Testing the correlations of five spins 3/2

Let Cᵢⱼ = 4⟨Sᵢ·Sⱼ⟩, with ħ = 1. Does any state have these values?
  (a) C₁₂ = −6.2, C₁₃ = 1.2, C₁₄ = −11.3, C₁₅ = −1.3, C₂₃ = −12.3, C₂₄ = −0.8, C₂₅ = −8.8, C₃₄ = −4.7, C₃₅ = −0.7, C₄₅ = −5.2
  (b) C₁₂ = −11.5, C₁₃ = −3.1, C₁₄ = −2, C₁₅ = 1.6, C₂₃ = −2.5, C₂₄ = −7.5, C₂₅ = −3, C₃₄ = 4.9, C₃₅ = −12, C₄₅ = −7.9
  (c) C₁₂ = −9, C₁₃ = −4.7, C₁₄ = 0.5, C₁₅ = −6.7, C₂₃ = −4.3, C₂₄ = −3.7, C₂₅ = −0.5, C₃₄ = −2.8, C₃₅ = −5.8, C₄₅ = 0.5
  (d) C₁₂ = −1.8, C₁₃ = −7.5, C₁₄ = −2.7, C₁₅ = 0, C₂₃ = −2.7, C₂₄ = −1.8, C₂₅ = −4.8, C₃₄ = 0, C₃₅ = −5.7, C₄₅ = 0

(a) Each lies in a pair's range, [−15, 9]. The total spin S of a group fixes Σ Sᵢ·Sⱼ over its pairs at [S(S+1) − Σ s(s+1)]/2, and two groups with largest spins a ≥ b have a scalar product of at least −b(a + 1). So sums of C have floors, which the tables test on each group of sites.

For three sites, the sum over all pairs is at least 4·(3/4 − 3·(15/4))/2, at S = 1/2. The sum from each site in turn to the rest, such as C₁₂ + C₁₃, is at least 4·(−3/2)·4.
sites | all pairs ≥ −21 | each site with the rest ≥ −24
1 2 3 | −17.3 | −5, −18.5, −11.1
1 2 4 | −18.3 | −17.5, −7, −12.1
1 2 5 | −16.3 | −7.5, −15, −10.1
1 3 4 | −14.8 | −10.1, −3.5, −16
1 3 5 | −0.8 | −0.1, 0.5, −2
1 4 5 | −17.8 | −12.6, −16.5, −6.5
2 3 4 | −17.8 | −13.1, −17, −5.5
2 3 5 | −21.8 | −21.1, −13, −9.5
2 4 5 | −14.8 | −9.6, −6, −14
3 4 5 | −10.6 | −5.4, −9.9, −5.9

So no state has them: C₂₃ + C₂₅ + C₃₅ = −12.3 − 8.8 − 0.7 = −21.8 is 3.8% beyond its floor.

(b) Each lies in a pair's range, [−15, 9].

sites | all pairs ≥ −21 | each site with the rest ≥ −24
1 2 3 | −17.1 | −14.6, −14, −5.6
1 2 4 | −21 | −13.5, −19, −9.5
1 2 5 | −12.9 | −9.9, −14.5, −1.4
1 3 4 | −0.2 | −5.1, 1.8, 2.9
1 3 5 | −13.5 | −1.5, −15.1, −10.4
1 4 5 | −8.3 | −0.4, −9.9, −6.3
2 3 4 | −5.1 | −10, 2.4, −2.6
2 3 5 | −17.5 | −5.5, −14.5, −15
2 4 5 | −18.4 | −10.5, −15.4, −10.9
3 4 5 | −15 | −7.1, −3, −19.9

For four sites, the sum over all pairs is at least 4·(0 − 4·(15/4))/2, at S = 0. The sum from each site in turn to the rest, such as C₁₂ + C₁₃ + C₁₄, is at least 4·(−3/2)·(11/2). The three ways of splitting them into two pairs give sums such as C₁₃ + C₁₄ + C₂₃ + C₂₄, of at least 4·(−3)·4.
sites | all pairs ≥ −30 | each site with the rest ≥ −33 | two against two ≥ −48
1 2 3 4 | −21.7 | −16.6, −21.5, −0.7, −4.6 | −15.1, −11.1, −17.2
1 2 3 5 | −30.5 | −13, −17, −17.6, −13.4 | −7, −24.4, −29.6
1 2 4 5 | −30.3 | −11.9, −22, −17.4, −9.3 | −10.9, −25.3, −24.4
1 3 4 5 | −18.5 | −3.5, −10.2, −5, −18.3 | −7.5, −4.5, −25
2 3 4 5 | −28 | −13, −9.6, −10.5, −22.9 | −17.6, −8.5, −29.9

So no state has them: C₁₂ + C₁₃ + C₁₅ + C₂₃ + C₂₅ + C₃₅ = −11.5 − 3.1 + 1.6 − 2.5 − 3 − 12 = −30.5 is 1.7% beyond its floor, and is one of two sums in this table that fail.

(c) Each lies in a pair's range, [−15, 9].

sites | all pairs ≥ −21 | each site with the rest ≥ −24
1 2 3 | −18 | −13.7, −13.3, −9
1 2 4 | −12.2 | −8.5, −12.7, −3.2
1 2 5 | −16.2 | −15.7, −9.5, −7.2
1 3 4 | −7 | −4.2, −7.5, −2.3
1 3 5 | −17.2 | −11.4, −10.5, −12.5
1 4 5 | −5.7 | −6.2, 1, −6.2
2 3 4 | −10.8 | −8, −7.1, −6.5
2 3 5 | −10.6 | −4.8, −10.1, −6.3
2 4 5 | −3.7 | −4.2, −3.2, 0
3 4 5 | −8.1 | −8.6, −2.3, −5.3

sites | all pairs ≥ −30 | each site with the rest ≥ −33 | two against two ≥ −48
1 2 3 4 | −24 | −13.2, −17, −11.8, −6 | −12.2, −15.6, −20.2
1 2 3 5 | −31 | −20.4, −13.8, −14.8, −13 | −16.2, −25.8, −20
1 2 4 5 | −18.9 | −15.2, −13.2, −2.7, −6.7 | −10.4, −18.9, −8.5
1 3 4 5 | −19 | −10.9, −13.3, −1.8, −12 | −14.8, −13.7, −9.5
2 3 4 5 | −16.6 | −8.5, −12.9, −6, −5.8 | −12.8, −7.1, −13.3

So no state has them: C₁₂ + C₁₃ + C₁₅ + C₂₃ + C₂₅ + C₃₅ = −9 − 4.7 − 6.7 − 4.3 − 0.5 − 5.8 = −31 is 3.3% beyond its floor.

(d) Each lies in a pair's range, [−15, 9].

sites | all pairs ≥ −21 | each site with the rest ≥ −24
1 2 3 | −12 | −9.3, −4.5, −10.2
1 2 4 | −6.3 | −4.5, −3.6, −4.5
1 2 5 | −6.6 | −1.8, −6.6, −4.8
1 3 4 | −10.2 | −10.2, −7.5, −2.7
1 3 5 | −13.2 | −7.5, −13.2, −5.7
1 4 5 | −2.7 | −2.7, −2.7, 0
2 3 4 | −4.5 | −4.5, −2.7, −1.8
2 3 5 | −13.2 | −7.5, −8.4, −10.5
2 4 5 | −6.6 | −6.6, −1.8, −4.8
3 4 5 | −5.7 | −5.7, 0, −5.7

sites | all pairs ≥ −30 | each site with the rest ≥ −33 | two against two ≥ −48
1 2 3 4 | −16.5 | −12, −6.3, −10.2, −4.5 | −14.7, −7.2, −11.1
1 2 3 5 | −22.5 | −9.3, −9.3, −15.9, −10.5 | −15, −10.2, −19.8
1 2 4 5 | −11.1 | −4.5, −8.4, −4.5, −4.8 | −9.3, −3.6, −9.3
1 3 4 5 | −15.9 | −10.2, −13.2, −2.7, −5.7 | −8.4, −7.5, −15.9
2 3 4 5 | −15 | −9.3, −8.4, −1.8, −10.5 | −12.3, −7.5, −10.2

For five sites, the sum over all pairs is at least 4·(3/4 − 5·(15/4))/2, at S = 1/2. The sum from each site in turn to the rest, such as C₁₂ + C₁₃ + C₁₄ + C₁₅, is at least 4·(−3/2)·7.
sites | all pairs ≥ −36 | each site with the rest ≥ −42
1 2 3 4 5 | −27 | −12, −11.1, −15.9, −4.5, −10.5

All pass, which alone proves nothing. They belong to the mixture of 50% (1,3)(2,5)↑₄, 30% (1,4)↑₂↓₃↑₅ and 20% (3,5)↑₁↓₂↑₄, where (i,j) is a singlet and an arrow a fully polarized spin.